Stark shift of H₂Se at 300 kV/cm

Treat H₂Se as a rigid rotor with principal axes a, b and c, ignoring nuclear spin. Its calculated dipole (B3LYP/def2-TZVPPD) is 0.66 D along the b axis. With no angular momentum about the field, a state is a function of the field's direction n = (x, y, z) in the frame (a, b, c). In GHz, with its rounded rotational constants, a coupling of 0.5034 per D·kV/cm and L = −i n×∇ on the unit sphere,

H = 243 L_x² + 227 L_y² + 117 L_z² − 99.7y.

Bound its lowest eigenvalue E, and how well 300 kV/cm orients the dipole. All claims are about this model, not about experiment.

Bounds, including derived ones and any figure marked "at least", are rounded outwards (lower ones down, upper ones up). Gaps and percentages come from the printed bounds.

The field term alone gives E ≥ −99.7. To use the kinetic energy, take Barta's bound E ≥ min Hψ/ψ with ψ = exp(k·n). The linear part of this local energy is (360k_y − 99.7)y, when k_x = k_z = 0, and the rest is −243(n×k)_x² − 227(n×k)_y² − 117(n×k)_z². Cancelling the linear part, with k ≈ (0, 0.277, 0), proves E ≥ −18.64. The better choice k = (0, 0.25, 0) has

Hψ/ψ ≈ −9.7y − 7.313x² − 15.188z².

Add 15.19(x² + y² + z² − 1), which is zero, and complete the squares:

7.878x² + 15.19(y − 0.3193)² + 0.0025z² − 16.739.

Done in exact fractions, this gives E ≥ −16.74.

From above, k = (0, 0.27, 0) has |⟨n⟩| = coth 2|k| − 1/(2|k|) = 0.176595, with |k| = 0.270000, and energy (0.176595/0.270000)(180·0.27² − 99.7·0.27). Hence E ≤ −9.024.

For a convergent ladder, keep the spherical harmonics up to J, and within the rest replace the field term by its minimum, −99.7. That lowers H and leaves only shell J + 1 coupled; higher shells lie above 117(J + 2)(J + 3) − 99.7. At J = 0 the coupled levels solve E = −99.7²/[3(260.30 − E)], the rest of shell 1 lies at 244.30 and 370.30, and the bound is the least of all these.

J | lower | Ritz (upper) | gap/|E| | time
0 | −13 | 0 | 144% | 5 ms
1 | −9.047 | −8.979 | 0.75% | 5 ms
2 | −9.040148 | −9.040066 | 0.00091% | 5 ms
3 | −9.0401430 | −9.0401429 | 1.1×10⁻⁶% | 7 ms

So the exponentials miss E by 85% from below and 0.18% from above, and the ladder passes them at J = 0 and J = 2. Second-order perturbation theory, −(99.7²/360)/3 = −9.204, is too low by at least 0.16. Harmonic libration about the field, with quanta 152.7 and 220.1, gives half their sum less 99.7, or 86.7, too high by at least 95.

E is concave in the field, and its slope against the relative field is −99.7⟨cos⟩, for the angle between dipole and field. At 297 and 303 kV/cm it is at least −8.8634 and −9.2187, against at most −9.0401 midway. So (−8.8634 + 9.0401)/0.01 ≤ 99.7⟨cos⟩ ≤ (−9.0401 + 9.2187)/0.01, and for H₂Se ⟨cos⟩ lies in [0.1772, 0.1792]. The next eigenvalue of this H, 344 above E without a field, lies in [340.6631, 340.6632] by the last row's matrices, which is 349.703 to 349.704 above it.

Gaps and ratios use the printed bounds unless stated. Intermediate decimals and uncertified values are each rounded from full precision. The comparisons with E use the table's best bounds, which are tighter than the worked exponentials'.